Size consistency of a 2-RDM bound: 3 electrons in 4 orbitals of the thioformyl radical with its C–S bond stretched to 2.05 Å, far from a copy

A. The thioformyl radical (CHS, SMILES [CH]=S), with its C–S bond stretched from 1.56 to 2.05 Å. We keep 3 electrons in 4 localized ROHF/6-31G orbitals of the doublet, and freeze the other 20. Filled in the mean field: 1 = σ(C–S). Half filled: 2 = sp(C). Empty: 3 = σ*(C–S), 4 = π*(C–S).

B is a copy of A, with orbitals 5, 6, 7 and 8.

H = Σ h_pq E_pq + ½ Σ (pq|rs)(E_pq E_rs − δ_qr E_ps), where E_pq = a_p†a_q + b_p†b_q, and a and b annihilate up and down electrons. Our bounds are for this finite model, defined by these rounded integrals, with h_pq = h_qp, (pq|rs) = (qp|rs) = (rs|pq) and all others zero. All energies are in millihartree.
h11 = −1728, h22 = −1353, h33 = −983, h44 = −1314, h55 = −1728, h66 = −1353, h77 = −983, h88 = −1314, h12 = −69, h13 = −201, h23 = 50, h56 = −69, h57 = −201, h67 = 50
(11|11) = 572, (11|22) = 461, (11|33) = 455, (11|44) = 471, (22|22) = 549, (22|33) = 367, (22|44) = 470, (33|33) = 456, (33|44) = 382, (44|44) = 514, (55|55) = 572, (55|66) = 461, (55|77) = 455, (55|88) = 471, (66|66) = 549, (66|77) = 367, (66|88) = 470, (77|77) = 456, (77|88) = 382, (88|88) = 514
(12|12) = 62, (13|13) = 107, (14|14) = 58, (23|23) = 36, (24|24) = 32, (34|34) = 21, (56|56) = 62, (57|57) = 107, (58|58) = 58, (67|67) = 36, (68|68) = 32, (78|78) = 21
(11|12) = 5, (11|13) = 106, (11|23) = −16, (22|12) = 65, (22|13) = 96, (22|23) = −49, (33|12) = −26, (33|13) = 16, (33|23) = 9, (44|12) = 29, (44|13) = 100, (44|23) = −38, (55|56) = 5, (55|57) = 106, (55|67) = −16, (66|56) = 65, (66|57) = 96, (66|67) = −49, (77|56) = −26, (77|57) = 16, (77|67) = 9, (88|56) = 29, (88|57) = 100, (88|67) = −38
(12|13) = 19, (12|23) = 1, (13|23) = −37, (14|24) = 20, (14|34) = 26, (24|34) = 3, (56|57) = 19, (56|67) = 1, (57|67) = −37, (58|68) = 20, (58|78) = 26, (68|78) = 3

A and B are so far apart that they don't interact, but we treat them as one system, with one electron removed, so N = 5. Does the error of a lower bound add over the two, and how cheaply can we bound the energy E of the lowest doublet to within 0.7, using no density matrix that covers a whole molecule? The variational 2-RDM (two-electron reduced density matrix) lower bound, or bootstrap, is a semidefinite program. Its unknowns are the one- and two-body moments (expectation values), and it minimizes ⟨H⟩ under conditions that the true state meets. The moments that it finds, the minimizer, need not be those of any state. They can be taken real, and averaged over spin rotations, the changes of orbitals' signs that leave H unchanged and a common phase of A's orbitals. For an open shell, averaging over rotations makes the program smaller but the bound weaker. We start with the sum rules ⟨N⟩ = 5, ⟨E_pq N⟩ = 5⟨E_pq⟩ and ⟨S²⟩ = ¾, and with ⟨O†O⟩ ≥ 0 for every O that removes two electrons (the P condition), adds two (Q) or moves one (G). At each step we try further conditions, going on to larger ones, up to a limit, if none gains much. We shortlist them by their results, and from that list keep the cheapest that meets the target, or else the cheapest that gains at least nine tenths as much as the best.

For orbital 1, say, α1 = a1†a1, β1 = b1†b1, α1′ = 1 − α1, n1 = E11, m1 = 2 − n1, q1 = n1 − 1, S1 is its spin, and z1, s1 and d1 project on zero, single and double occupation. A configuration lists the number of electrons in each orbital. The upper bound comes from a trial state, here an equal mixture of the two degenerate lowest doublet eigenvectors, at −6330.66. Its main configurations, with their weights rounded down, are 21002000 45.2%, 20002100 45.2%, 21001100 2.2%, 11002100 2.2%, 10102100 1.0%, 21001010 1.0%. Numbers are computed in floating point unless they are called proved. Proved bounds are rounded outwards. Unproved energies and gains can be off by 1 in their last digit, as we round them so that they add up. Working uses the printed numbers, an expectation value given without working uses the unrounded moments, and a 0 may be a small number rounded.

The best way to share the electrons is A with 2 electrons and spin 0, at −2937.08, and B with 3 electrons and spin ½, at −3393.58, or the reverse. On each alone, P, Q and G leave gaps of 0.00 and 2.24, which add up to 2.24. H has no terms that link A and B, so equally good minimizers can differ in the moments that do, and a difference or violation there may cost no energy.

Step 1. P, Q and G give −6394.24, which leaves a gap of 63.58. We show a few of the moments, rounded, in units of 10⁻³. We mostly pick ones that differ a lot from the trial state's, or that a test below depends on.
moment | meaning | trial state | minimizer
m1 | holes in σ(C–S) of A | 61 | 123
n4 | electrons in π*(C–S) of A | 12 | 70
n8 | electrons in π*(C–S) of B | 12 | 70
m5q6 | holes in σ(C–S) of B times excess electrons in sp(C) of B | −15 | 81
q6n8 | excess electrons in sp(C) of B times electrons in π*(C–S) of B | −8 | −68
E21² | a pair from σ(C–S) of A to sp(C) of A | −67 | −206
E65² | a pair from σ(C–S) of B to sp(C) of B | −67 | −206
Against the trial state, the minimizer changes the terms of H that move no electrons by −39.3. Among the others, it saves most on moving a pair from σ(C–S) of A to sp(C) of A (−8.6), then a pair from σ(C–S) of B to sp(C) of B (−8.6), then a pair from σ(C–S) of A to π*(C–S) of A (−6.5).

From the trial state to the minimizer, A's mean number of electrons goes 2.5000 → 2.5000, its variance 0.2500 → 0.0491 and its squared spin 0.3750 → 0.3758. A's energy changes by −31.79, and B's by −31.79.

At each step we separately build a bound on each molecule's own energy, and may reserve a numbered test for one of them, even if other kinds of test promise more. To find the other numbered tests, we scan thousands of simple inequalities at the minimizer, and pick a few that it breaks, favouring short ones with a large estimated gain. For contrast, we sometimes add one that it meets.

(1) Let T = S1 + S2 + S3, the spin of σ(C–S) of A, sp(C) of A and σ*(C–S) of A, and X = s2 − s1 − s3. If just 2 is singly occupied, X = 1 and a spin is left over, so T² ≥ ¾. Otherwise X ≤ 0. So T² ≥ ¾X.
⟨T² − ¾X⟩ = ⟨(3/2) s1 + (3/2) s3 + 2 S1·S2 + 2 S1·S3 + 2 S2·S3⟩ = (3/2)(38) + (3/2)(5) + 2(−26) + 2(−4) + 2(0) = 4.5, so it holds. The trial state gives 19.4.

(2) X = α6 + β6 + α8 + β8 − α5′ takes integer values, so X(X − 1) ≥ 0.
⟨½X(X − 1)⟩ = ⟨α5′ − α5′α6 − α5′β6 − α5′α8 − α5′β8 + α6β6 + α6α8 + β6α8 + α6β8 + β6β8 + α8β8⟩ = 62 − 60 − 42 − 21 − 20 + 12 + 1 + 0 + 0 + 1 + 20 = −47, which is impossible. The trial state gives 9.

(3) Let F be the part of H on molecule B.
Diagonalizing it for each number of electrons and spin that can occur there, and rounding down to eighths, shows that F is at least: (0, 0) 0, (1, ½) −1785.875, (2, 0) −2937.125, (2, 1) −2700, (3, ½) −3393.625, (3, 3/2) −3149, (4, 0) −3391.25, (4, 1) −3418.75, (4, 2) −3088, (5, ½) −2995, (5, 3/2) −2886.625, (6, 0) −2141.375, (6, 1) −2077.125, (7, ½) −790.5, (8, 0) 1127.
With X = n5 + n6 + n7 + n8 − 3, it follows that F ≥ L = −3393.625 − 456 X. This is a subsystem constraint.
As plain numbers, the minimizer has ⟨F⟩ = −3197.12 and ⟨X⟩ = −0.5, so ⟨F − L⟩ = −3197.12 + 3393.625 + 456(−0.5) = −31.495, which is impossible. The trial state gives 0.29.

Erdahl's T1 condition is ⟨O†O + OO†⟩ ≥ 0 for any sum O of products of three annihilators. The three-body terms cancel. T2 is like T1, but for products of a creator followed by two annihilators. Braces limit O to some orbitals. Three sets in braces give the orbitals for each of O's three factors. Doublet or quartet limits O to that spin. We can ask that a few orbitals have a positive reduced density matrix, with only the electron numbers and spins that the other orbitals can complete. Its higher moments are new unknowns, shared with any other condition on those orbitals. The Brillouin conditions are ⟨[H, E_pq]⟩ = 0, which holds in any eigenstate.
A condition's cost is its number of Lagrange multipliers: one for an equation or inequality, and r(r + 1)/2 for each spin block with r rows, which makes 6304 for P, Q and G. Its least eigenvalue is that of its matrix at the current minimizer, in the moments' units, with a row for each distinct product of operators. Its gain is the rise in the bound when we add it and solve again. A density matrix has a row for each allowed state. Higher moments are chosen to make the least eigenvalue as large as possible, even where kept conditions share them.
We usually include T1 or T2 on one whole molecule, drawn at random. To search for good orbitals for another condition, we estimate the gains of many choices, solve with up to three of the most promising, and list the best. Other candidates may just take the orbitals of a numbered test. In all we solve with 14 conditions, and list 10.
condition | cost | least eigenvalue | gain
(3) alone | 1 | – | 28.43
Brillouin conditions | 28 | – | 0.00
density matrix of {1,2,3} | 104 | −2.2 | 6.47
density matrix of {5,6,8} | 104 | −2.4 | 18.90
(2) for every choice of orbitals | 168 | – | 21.04
T1 on {5,6,7,8} | 220 | −38 | 15.70
density matrices of {1,2,3}, {5,6,7} and {5,6,8} | 312 | −2.4 | 31.51
density matrix of {1,2,3,6} | 847 | −0.72 | 7.26
quartet T2 on {5,6,7}†{1,2,5,6,7}{2,3,5,6,7} | 1035 | −5.0 | 0.52
T1 on {2,6}{1,4,5,6}{2,3,4,6,8} | 1716 | −31 | 17.47
Nothing comes from the Brillouin conditions, since P, Q and G are the same in any orbitals, so that no rotation of the minimizer can lower its energy. We keep (3) alone, and the gap falls to 35.15.

Step 2.
moment | meaning | trial state | minimizer
m5 | holes in σ(C–S) of B | 61 | 214
n8 | electrons in π*(C–S) of B | 12 | 186
m1q2 | holes in σ(C–S) of A times excess electrons in sp(C) of A | −15 | 69
q2n4 | excess electrons in sp(C) of A times electrons in π*(C–S) of A | −8 | −83
E65² | a pair from σ(C–S) of B to sp(C) of B | −67 | −238

A's mean number of electrons goes 2.5000 → 2.5136, its variance 0.2500 → 0.0457 and its squared spin 0.3750 → 0.3811. A's energy changes by −41.07, and B's by +5.92.

(4) X = m1 − q2 − n3 − n4, or 3 less the electrons in molecule A, takes integer values, so X² ≥ X.
⟨X⟩ = ⟨m1 − q2 − n3 − n4⟩ = 110 − (−485) − 21 − 88 = 486
⟨X²⟩ = ⟨1 + m1 + n3 + n4 + 2 z1 − s2 + 2 d3 + 2 d4 − 2 m1q2 − 2 m1n3 − 2 m1n4 + 2 q2n3 + 2 q2n4 + 2 n3n4⟩ = 1000 + 110 + 21 + 88 + 2(38) − 498 + 2(8) + 2(21) − 2(69) − 2(35) − 2(94) + 2(−16) + 2(−83) + 2(12) = 285
⟨½X(X − 1)⟩ = ½(285) − ½(486) = −100.5, which is impossible. The trial state gives 0.

(5) X = α2 + β2 + α4 + β4 − α1′ takes integer values, so X(X − 1) ≥ 0.
⟨½X(X − 1)⟩ = ⟨α1′ − α1′α2 − α1′β2 − α1′α4 − α1′β4 + α2β2 + α2α4 + β2α4 + α2β4 + β2β4 + α4β4⟩ = 55 − 53 − 37 − 24 − 23 + 9 + 2 + 1 + 1 + 2 + 21 = −46, which is impossible. The trial state gives 9. Mixing in 46/55 ≈ 84% of the trial state would repair it, so alone it can close at most that much of the gap.

A triangle inequality says that the probabilities of an occupation pattern on three spin orbitals and of its opposite have a nonnegative sum.
We solve with 14 conditions, and list 11.
condition | cost | least eigenvalue | gain
(5) alone | 1 | – | 9.00
(4) alone | 1 | – | 24.84
density matrix of {1,2,4} | 104 | −2.4 | 15.50
T1 on {3,4}{1,2,3}{1,2,3} | 130 | −22 | 13.27
T1 on {5,6,7,8} | 220 | −29 | 0.00
density matrices of {1,2,3}, {5,6,7} and {5,6,8} | 312 | −2.9 | 8.19
T2 on {5,6}†{5,6}{5,6,7,8} | 355 | −30 | 0.00
density matrix of {2,5,6,8} | 847 | −0.78 | 1.38
T1 on {1,2,3,4,8} | 875 | −35 | 17.32
all triangle inequalities | 1120 | −26 | 6.53
quartet T2 on {3,4,5,6,7}†{1,3,4,5}{2,3,4,5} | 1275 | −14 | 0.18
The last addition has cut the gain of T1 on {5,6,7,8} from 15.70 to 0.00. We keep (4) alone, and the gap falls to 10.31.

Step 3. The unit is now 10⁻⁴.
moment | meaning | trial state | minimizer
q6 | excess electrons in sp(C) of B | −4739 | −5884
s6 | sp(C) of B singly occupied | 5207 | 3927
z1 | σ(C–S) of A empty | 126 | 206
S1·S2 | spin correlation of σ(C–S) of A and sp(C) of A | −171 | −275
E31² | a pair from σ(C–S) of A to σ*(C–S) of A | −1239 | −1937

A's mean number of electrons goes 2.5000 → 2.6409, its variance 0.2500 → 0.2301 and its squared spin 0.3750 → 0.4234. A's energy changes by −74.27, and B's by +63.96.

(6) The spin of sp(C) of A can couple to σ(C–S) of A only while that holds one electron, and S1·S2 is −¾ in a singlet and ¼ in a triplet. So S1·S2 ≥ −¾ s1.
⟨¾ s1 + S1·S2⟩ = ¾(177) + (−275) ≈ −142, which is impossible. The trial state gives 96. So alone it can close at most 142/238 ≈ 60% of the gap.

(7) Let F be the part of H on molecule B.
Diagonalizing it for each number of electrons and spin that can occur there shows that F is at least: (0, 0) 0, (1, ½) −1785.875, (2, 0) −2937.125, (2, 1) −2700, (3, ½) −3393.625, (3, 3/2) −3149, (4, 0) −3391.25, (4, 1) −3418.75, (4, 2) −3088, (5, ½) −2995, (5, 3/2) −2886.625, (6, 0) −2141.375, (6, 1) −2077.125, (7, ½) −790.5, (8, 0) 1127.
With X = n5 + n6 + n7 + n8 − 2 and T = S5 + S6 + S7 + S8, it follows that F ≥ L = −2938.5 − 713 X + 195 X² + 82 T².
As plain numbers, the minimizer has ⟨F⟩ = −3101.37, ⟨X⟩ = 0.3591, ⟨X²⟩ = 0.3591 and ⟨T²⟩ = 0.2986, so ⟨F − L⟩ = −3101.37 + 2938.5 + 713(0.3591) − 195(0.3591) − 82(0.2986) ≈ −1.34, which is impossible. The trial state gives 1.42. So alone it can close at most 1.34/2.76 ≈ 49% of the gap.

We solve with 11 conditions, and list 10.
condition | cost | least eigenvalue | gain
(7) alone | 1 | – | 0.02
(6) alone | 1 | – | 0.55
(6) for every choice of orbitals | 56 | – | 0.57
density matrix of {1,2,3} | 104 | −10 | 6.08
T1 on {1,2,3}{2,3,4}{2,3,4} | 163 | −137 | 4.32
density matrices of {1,2,3}, {1,2,4}, {1,2,6} and {2,3,4} | 416 | −10 | 6.70
quartet T2 on {1,3,4,5,6}†{1,3,4}{2,3,4} | 465 | −126 | 2.70
all triangle inequalities | 1120 | −95 | 0.92
T2 on {1,2,3,4}†{2,3}{1,2,3,4} | 1386 | −152 | 4.98
T2 on {5,6,7,8} | 2380 | −107 | 0.34
We keep the density matrix of {1,2,3}, and the gap falls to 4.23.

Step 4.
moment | meaning | trial state | minimizer
q6 | excess electrons in sp(C) of B | −4739 | −6190
s6 | sp(C) of B singly occupied | 5207 | 3620
m1n4 | holes in σ(C–S) of A times electrons in π*(C–S) of A | 222 | 651
q2n4 | excess electrons in sp(C) of A times electrons in π*(C–S) of A | −79 | −246
E65 | an electron from σ(C–S) of B to sp(C) of B | 1316 | 1798
Against the trial state, the minimizer changes the terms of H that move no electrons by +21.4. Among the others, it saves most on moving an electron from σ(C–S) of B to sp(C) of B (−8.2), then a pair from σ(C–S) of B to sp(C) of B (−6.6), then a pair from σ(C–S) of A to σ*(C–S) of A (−4.2).

A's mean number of electrons goes 2.5000 → 2.6490, its variance 0.2500 → 0.2278 and its squared spin 0.3750 → 0.4806. A's energy changes by −71.87, and B's by +67.64.

(8) This tests the amplitude for moving an electron from σ(C–S) of A to σ*(C–S) of A with the T1 operators u = a1a2b4 and v = a2a3b4, writing (u,v) for ⟨u†v + vu†⟩.
(u,u) = ⟨α1α2β4 + α1′α2′β4′⟩ = ⟨α1′ − α1′α2 − α1′β4 + α2β4⟩ = 299 − 198 − 177 + 35 = −41, which is already impossible
(v,v) = ⟨α2α3β4 + α2′α3′β4′⟩ = ⟨1 − α2 − α3 − β4 + α2α3 + α2β4 + α3β4⟩ = 10000 − 3174 − 151 − 220 + 43 + 35 + 77 = 6610
(u,v) = ⟨a3†a1 − a3†a1α2 − a3†a1β4⟩ = 292 − (−29) − (−12) = 333
For O = 19u − v, (O,O) = 361(−41) + 6610 − 38(333) = −20845, which is impossible. The trial state gives 21281.

(9) X = α2 + α3 + β4 − α1′ takes integer values, so X(X − 1) ≥ 0.
⟨½X(X − 1)⟩ = ⟨α1′ − α1′α2 − α1′α3 − α1′β4 + α2α3 + α2β4 + α3β4⟩ = 299 − 198 − 144 − 177 + 43 + 35 + 77 = −65, which is impossible. The trial state gives 0.

We solve with 13 conditions, and list 10.
condition | cost | least eigenvalue | gain
(9) alone | 1 | – | 0.42
T1 on {2}{4}{1,3} | 13 | −85 | 0.32
Brillouin conditions | 28 | – | 0.00
T1 on {1,2,3,4} | 220 | −91 | 1.97
T1 on {5,6,7,8} | 220 | −47 | 0.00
density matrices of {1,2,3}, {1,2,4}, {1,2,6} and {2,3,4} | 416 | −5.0 | 0.62
density matrices of {1,2,4}, {1,3,4}, {2,3,4} and {5,6,7} | 416 | −7.3 | 1.56
quartet T2 on {1,3,4}†{1,3,4,5}{2,3,4,5} | 465 | −35 | 0.44
density matrix of {1,3,4,6} | 847 | −2.1 | 1.05
all triangle inequalities | 1120 | −40 | 0.15
We keep T1 on {1,2,3,4}, and the gap falls to 2.26.

Step 5.
moment | meaning | trial state | minimizer
q6 | excess electrons in sp(C) of B | −4739 | −6250
s2 | sp(C) of A singly occupied | 5207 | 6181
s6 | sp(C) of B singly occupied | 5207 | 3538
n3n4 | electrons in σ*(C–S) of A times electrons in π*(C–S) of A | 0 | 126
E65 | an electron from σ(C–S) of B to sp(C) of B | 1316 | 1771

A's mean number of electrons goes 2.5000 → 2.6159, its variance 0.2500 → 0.2366 and its squared spin 0.3750 → 0.4669. A's energy changes by −54.828, and B's by +52.565.

(10) This tests the amplitude for moving a pair from σ(C–S) of A to π*(C–S) of A with the T2 operators u = a4†a1a3, v = b3†a1b4, w = b1†a3b4 and x = b4†b1a3.
(u,u) = ⟨α1α3α4′ + α1′α3′α4⟩ = ⟨α3 − α1′α3 + α1′α4 − α3α4⟩ = 56
(v,v) = ⟨α1β3′β4 + α1′β3β4′⟩ = ⟨β4 + α1′β3 − α1′β4 − β3β4⟩ = 69
(w,w) = ⟨β1′α3β4 + β1α3′β4′⟩ = ⟨1 − β1′ − α3 − β4 + β1′α3 + β1′β4 + α3β4⟩ = 9643
(x,x) = ⟨β1α3β4′ + β1′α3′β4⟩ = ⟨α3 − β1′α3 + β1′β4 − α3β4⟩ = 108
(u,v) = ⟨a4†b4†b3a3⟩ = 39
(u,w) = ⟨−a4†b4†b1a1⟩ = 732
(u,x) = ⟨a1†b4†b1a4⟩ = −11
(v,w) = ⟨−a3†b3†b1a1⟩ = 784
(v,x) = 0
(w,x) = 0
For O = 7u + 6v − w + x, (O,O) = 49(56) + 36(69) + 9643 + 108 + 84(39) − 14(732) + 14(−11) − 12(784) + 12(0) − 2(0) = −1555, which is impossible. The trial state gives 525.

(11) Let F be the part of H on molecule A.
Diagonalizing it for each number of electrons and spin that can occur there shows that F is at least: (0, 0) 0, (1, ½) −1785.875, (2, 0) −2937.125, (2, 1) −2700, (3, ½) −3393.625, (3, 3/2) −3149, (4, 0) −3391.25, (4, 1) −3418.75, (4, 2) −3088, (5, ½) −2995, (5, 3/2) −2886.625, (6, 0) −2141.375, (6, 1) −2077.125, (7, ½) −790.5, (8, 0) 1127.
With X = n1 + n2 + n3 + n4 − 3 and T = S1 + S2 + S3 + S4, it follows that F ≥ L = −3456.5 − 322 X + 195 X² + 82 T².
As plain numbers, the minimizer has ⟨F⟩ = −3220.16, ⟨X⟩ = −0.3841, ⟨X²⟩ = 0.3841 and ⟨T²⟩ = 0.4669, so ⟨F − L⟩ = −3220.16 + 3456.5 + 322(−0.3841) − 195(0.3841) − 82(0.4669) ≈ −0.53, which is impossible. The trial state gives 1.92. So alone it can close at most 0.53/2.45 ≈ 22% of the gap.

T2′ extends T2 by letting each of its two squares add its own single annihilators, on any of the same orbitals, to O.
We solve with 25 conditions, and list 12. From a long list like this one we also drop some at random, but never the best of all.
condition | cost | least eigenvalue | gain
(11) alone | 1 | – | 0.01
(10) with any coefficients | 10 | −18 | 0.05
density matrix of {1,3,4} | 104 | −2.1 | 0.25
T1 on {5,6,7,8} | 220 | −72 | 0.00
T2 on {1,3,4}†{1,3}{3,4} | 276 | −29 | 0.10
density matrices of {1,3,4}, {2,3,4} and {5,6,7} | 312 | −10 | 0.30
density matrix of {1,3,4,6} | 847 | −0.73 | 0.25
all triangle inequalities | 1120 | 5.9 | 0.00
density matrices of {1,3,4,5} and {1,3,4,6} | 1694 | −1.1 | 0.25
T2′ on {1,5,6,7}†{5,6,7}{1,5,6,7} | 2646 | −146 | 0.00
T2 on {1,5,6,7}†{5,6,7}{1,2,5,6,7} | 4236 | −129 | 0.00
T2′ on {1,2,3,4,8} | 10455 | −43 | 1.62
We keep T2′ on {1,2,3,4,8}, and the gap falls to 0.64.

In place of our additions, the density matrices of {1,2,3,4} and {5,6,7,8} would treat each molecule exactly, cost 1694 and leave 0.00. Since H conserves A's number of electrons, we could also fix it with further sum rules, and take the least of the bounds for all possible numbers. For those nearest the trial state's, P, Q and G alone then give −5206.66 for 1, −6332.95 for 2, −6332.95 for 3 and −5206.66 for 4.

Our five additions cost 10781, and meet the target. Leaving out each addition in turn would lose 8.59, 10.45, 0.11, 0.01 and 1.62. So T1 on {1,2,3,4}, the costliest that the target can spare, could now be dropped, which would save 220 and leave a gap of 0.65. For comparison, P, Q and G would leave 33.68 with all of T1 at a cost of 15792, or 51.41 with all of T2′ at a cost of 164856.

For the member of the multiplet with Sz = S, which S₊ annihilates, instead of the average over rotations, P, Q and G alone would cost 18200 and leave an energy gap of 45.22.

For the conditions that we kept, the Lagrange multipliers write H as a constant plus terms with nonnegative expectation values (a sum-of-squares certificate, too long to print). Rounding them and the trial state, checking in exact arithmetic and rounding the result outwards proves −6331.31 ≤ E ≤ −6330.66.
Evaluating the certificate in the trial state shows where the remaining gap is, rounded so as to add up: 0.01 in G, 0.29 in (3), 0.01 in the density matrix of {1,2,3}, 0.07 in T1 on {1,2,3,4} and 0.26 in T2′ on {1,2,3,4,8}. The other conditions have under 0.01 each.